Two-electron density-matrix bounds for triplet GaN at 3.7 Å, (6e, 7o)

The bond is stretched from 1.85 to 3.7 Å. H is the Coulomb Hamiltonian of 6 electrons in the 7 natural orbitals of a ³A₂ CASSCF/cc-pVDZ solution, with 16 inner orbitals (9 a₁, 1 a₂, 3 b₁, 3 b₂) kept full. This finite model is defined by its integrals in double precision, and its lower bounds say nothing about the continuum.

Orbitals (C2v labels; main atomic weights):
1 (a₁): Ga 4sσ
2 (a₁): σ; N 2p 54%, Ga 4p 45%
3 (b₁), 4 (b₂): N 2pπ
5 (a₁): σ*; Ga 4p 54%, N 2p 45%
6 (b₁), 7 (b₂): Ga 4pπ

The determinant Φ with occupations |2211000⟩ and unpaired spins up lies at −1977.4391 hartree. E is H's lowest triplet eigenvalue, in millihartree (mEh) from there, and −E will be called the correlation energy. How closely does each positivity condition bound E, and what does it forbid?

Energy bounds are rounded outwards (lower ones down, upper ones up). The gaps and percentages that follow come from the printed numbers, and are rounded down where marked ≥.

⟨H⟩ is linear in the one- and two-electron density matrices (the moments), so its minimum under conditions that every state obeys is a lower bound, here certified in interval arithmetic. The minimizing moments are called the optimum. With annihilators a, occupations n = a†a and their total N, ⟨B†B⟩ ≥ 0 for any linear combination B of monomials aa (D), a†a† (Q) or a†a (G). For aaa (T1) or a†aa (T2), the three-electron terms cancel in ⟨B†B + BB†⟩ ≥ 0. With S_z = S = 1, the sum rules are ⟨X(N↑ − 4)⟩ = ⟨X(N↓ − 2)⟩ = ⟨XS₊⟩ = 0 for X = 1 or a†a. They fix 6 ↑↑, 8 ↑↓ and 1 ↓↓ electron pairs, and 3, 15 and 10 hole pairs. The 503 distinct moments fill blocks of these sizes.
operators | A₁ | A₂ | B₁ | B₂
D, Q, ΔS_z = 0 | 17 | 8 | 12 | 12
D, Q, ΔS_z = ±1 | 5 | 4 | 6 | 6
G, ΔS_z = 0 | 34 | 16 | 24 | 24
G, ΔS_z = ±1 | 17 | 8 | 12 | 12
T1, ΔS_z = ±1/2 | 39 | 36 | 36 | 36
T1, ΔS_z = ±3/2 | 7 | 12 | 8 | 8
T2, ΔS_z = ±1/2 | 138 | 108 | 122 | 122
T2, ΔS_z = ±3/2 | 39 | 36 | 36 | 36

H couples Φ by V = 67 mEh to a function with occupations |2111100⟩ that lies Δ = 160 above it, so those two alone reach about Δ/2 − √(V² + Δ²/4) = −24. Full CI (148 ³A₂ functions) gives a state Ψ with the leading weights |2211000⟩ 0.485, |2111100⟩ 0.265, |2011200⟩ 0.214, |0211020⟩ 0.0091, |0211002⟩ 0.0091, |0111120⟩ 0.0050 and occupations 1.927, 1.281, 1.000, 1.000, 0.719, 0.037, 0.037. With such a weight, Φ may lie well above the Hartree–Fock determinant, which would make relative gaps look smaller. Ψ proves E ≤ −163.1209 and is numerically exact, so a lower bound's gap to that is its own slack. Among cheaper upper bounds, CISD (47 functions) gives −149.9, CISDT (107 functions) gives −156.3 and CISDTQ (144 functions) gives −163.1207, with excitations counted by orbital occupations.

In the ladder, Pauli caps each spin orbital at one electron. An eigenvalue is the least value of a condition's mean square over B with coefficients of norm 1, and the last column has those below −10⁻⁵ of the next two conditions, at each optimum.
conditions | E ≥ | gap | gap over −E | seconds | eigenvalues
D | −2342 | 2178.8791 | 1336% | 0.06 | Q −2.0, G −4.5
D+Pauli | −2082 | 1918.8791 | 1176% | 0.08 | Q −1.0, G −3.2
DQ | −1223 | 1059.8791 | 650% | 0.09 | G −1.4, T1 −0.49
DG | −174.95 | 11.8291 | 7.3% | 0.2 | Q −0.054, T1 −0.060
DQG | −166.80 | 3.6791 | 2.3% | 0.2 | T1 −0.016, T2 −0.036
DQG+T1 | −164.796 | 1.6751 | 1.0% | 0.4 | T2 −0.013
DQG+T2 | −163.1240 | 0.0031 | 0.0019% | 2.6 | –
DQG+T1+T2 | −163.1235 | 0.0026 | 0.0016% | 2.9 | –

D alone lets orbital 1 [Ga 4sσ] hold 2.93 electrons, and Pauli closes 12% of the D gap.

The D+Pauli optimum violates Q, for example on orbital 1 [Ga 4sσ]. For B = a†₁↑a†₁↓, B†B = (1−n₁↑)(1−n₁↓) = 1 − n₁↑ − n₁↓ + n₁↑n₁↓ has the mean 0.036 in Ψ, but −0.937 in that optimum. In all, Q closes 45% of the D+Pauli gap. Imposing this inequality alone gives E ≥ −1850, or 27% of the gain from Q.

The DQ optimum violates G, for example on orbitals 4 [N 2pπ] and 7 [Ga 4pπ]. For B = a†₄↑a₇↓, B†B = (1−n₄↑)n₇↓ = n₇↓ − n₄↑n₇↓ has the mean 0.001 in Ψ, but −0.718 in that optimum. In all, G closes 99.7% of the DQ gap. Imposing this inequality alone gains next to nothing. All of G on these 2 orbitals gains next to nothing.

The DG optimum violates Q, for example on orbitals 1 [Ga 4sσ], 2 [σ] and 5 [σ*]. Take B₁ = a†₂↑a†₂↓, B₂ = a†₂↑a†₅↓ and B₃ = a†₁↑a†₁↓.
rounded mean of | Ψ | DG
B₁†B₁ = (1−n₂↑)(1−n₂↓) = 1 − n₂↑ − n₂↓ + n₂↑n₂↓ | 0.222 | 0.227
B₂†B₂ = (1−n₂↑)(1−n₅↓) = 1 − n₂↑ − n₅↓ + n₂↑n₅↓ | 0.069 | 0.086
B₃†B₃ = (1−n₁↑)(1−n₁↓) = 1 − n₁↑ − n₁↓ + n₁↑n₁↓ | 0.036 | 0.048
B₁†B₂ = −(1 − n₂↑)a†₅↓a₂↓ | −0.123 | −0.115
B₁†B₃ = a₂↓a₂↑a†₁↑a†₁↓ = a†₁↑a†₁↓a₂↓a₂↑ | 0.005 | −0.015
B₂†B₃ = a₅↓a₂↑a†₁↑a†₁↓ = a†₁↑a†₁↓a₅↓a₂↑ | −0.003 | −0.060
For B = B₁ + 2B₂ + 2B₃, the last column gives ⟨B†B⟩ = 0.227 + 4×0.086 + 4×0.048 − 4×0.115 − 4×0.015 − 8×0.060 = −0.237, against 0.146 in Ψ. In all, Q closes 69% of the DG gap. Imposing this 3×3 block alone gives E ≥ −174.45, or 6.1% of the gain from Q. All of Q on these 3 orbitals gives E ≥ −173.56, or 17% of that gain.

The DQG optimum violates T1, for example on orbitals 1 [Ga 4sσ], 2 [σ], 5 [σ*] and 6 [Ga 4pπ]. Take B₁ = a₆↓a₂↓a₁↑ and B₂ = a₆↓a₅↑a₁↓ (braces are anticommutators).
rounded mean of | Ψ | DQG
{B₁†, B₁} = n₁↑n₂↓n₆↓ + (1−n₁↑)(1−n₂↓)(1−n₆↓) = 1 − n₁↑ − n₂↓ − n₆↓ + n₁↑n₂↓ + n₁↑n₆↓ + n₂↓n₆↓ | 0.008 | 0.005
{B₂†, B₂} = n₁↓n₅↑n₆↓ + (1−n₁↓)(1−n₅↑)(1−n₆↓) | 0.010 | 0.003
{B₁†, B₂} = [n₆↓ + (1−n₆↓)]a†₁↑a†₂↓a₅↑a₁↓ = a†₁↑a†₂↓a₅↑a₁↓ | 0.000 | 0.011
In the last column the cross term's size exceeds the Cauchy–Schwarz limit √(0.005×0.003) = 0.004. For B = B₁ − B₂, ⟨B†B + BB†⟩ = 0.005 + 0.003 − 2×0.011 = −0.014, against 0.018 in Ψ. In all, T1 closes 54% of the DQG gap. Imposing this 2×2 block alone gives E ≥ −166.72, or 4.0% of the gain from T1. All of T1 on these 4 orbitals gives E ≥ −166.02, or 39% of that gain.

The DQG optimum violates T2, for example on orbitals 1 [Ga 4sσ] and 2 [σ]. For B = a†₁↓a₂↓a₁↑, {B†, B} = n₁↑(1−n₁↓)n₂↓ + (1−n₁↑)n₁↓(1−n₂↓) = n₁↓ − n₁↑n₁↓ + n₁↑n₂↓ − n₁↓n₂↓ has the rounded mean 0.000 in Ψ, but −0.008 in that optimum. In all, T2 closes 99.9% of the DQG gap. Imposing this inequality alone gives E ≥ −166.71, or 2.4% of the gain from T2. All of T2 on these 2 orbitals gives E ≥ −166.45, or 9.5% of that gain.

The DQG+T1 optimum violates T2, for example on orbitals 1 [Ga 4sσ], 2 [σ] and 5 [σ*]. Take B₁ = n₁↑a₅↑, B₂ = n₁↓a₅↑ and B₃ = a†₁↓a₂↓a₁↑.
rounded mean of | Ψ | DQG+T1
{B₁†, B₁} = n₁↑n₅↑ + n₁↑(1−n₅↑) = n₁↑ | 0.9635 | 0.9593
{B₂†, B₂} = n₁↓n₅↑ + n₁↓(1−n₅↑) | 0.9636 | 0.9592
{B₃†, B₃} = n₁↑(1−n₁↓)n₂↓ + (1−n₁↑)n₁↓(1−n₂↓) | 0.0005 | −0.0019
{B₁†, B₂} = n₁↑n₁↓n₅↑ + n₁↑n₁↓(1−n₅↑) = n₁↑n₁↓ | 0.9633 | 0.9587
{B₁†, B₃} = −a†₁↓a₂↓a₁↑a†₁↑a†₅↑a₁↑ = a†₁↓a†₅↑a₂↓a₁↑ | 0.0001 | 0.0042
{B₂†, B₃} = −a†₁↓a†₅↑a₁↓a†₁↓a₂↓a₁↑ = −a†₁↓a†₅↑a₂↓a₁↑ | −0.0001 | −0.0042
The last column's −0.0019 for B₃ is already impossible, and the cross terms make it worse. For B = B₁ − B₂ − B₃, ⟨B†B + BB†⟩ = 0.9593 + 0.9592 − 0.0019 − 2×0.9587 − 2×0.0042 − 2×0.0042 = −0.0176, against 0.0006 in Ψ. In all, T2 closes 99.8% of the DQG+T1 gap. Imposing this 3×3 block alone gives E ≥ −164.588, or 12% of the gain from T2. All of T2 on these 3 orbitals gives E ≥ −164.082, or 43% of that gain.

The optima's moments, here and above, are uncertified. In this selection, n with no arrow counts both spins, and S is an orbital's spin.
rounded mean of | Ψ | DQG+T1+T2 | DQG+T1 | DQG | DQ
n₁ | 1.927 | 1.927 | 1.919 | 1.905 | 0.990
n₂ | 1.281 | 1.281 | 1.276 | 1.277 | 0.817
n₃, n₄ | 1.000 | 1.000 | 1.002 | 1.001 | 1.000
n₅ | 0.719 | 0.719 | 0.711 | 0.708 | 0.666
n₆, n₇ | 0.037 | 0.037 | 0.045 | 0.054 | 0.764
a†₅↑a†₅↓a₂↓a₂↑ | −0.334 | −0.334 | −0.329 | −0.329 | −0.081
a†₆↑a†₆↓a₁↓a₁↑ | −0.132 | −0.132 | −0.139 | −0.149 | 0.001
a†₇↑a†₇↓a₆↓a₆↑ | 0.018 | 0.018 | 0.020 | 0.024 | 0.000
S₃·S₄ | 0.250 | 0.250 | 0.249 | 0.250 | 0.083
S₃·S₅ | −0.069 | −0.069 | −0.066 | −0.064 | 0.003

So −163.1235 ≤ E ≤ −163.1209. CISD provably holds at least 149.9/166.80 ≥ 89.8% of the correlation energy by DQG, and 149.9/163.1235 ≥ 91.8% by DQG+T1+T2.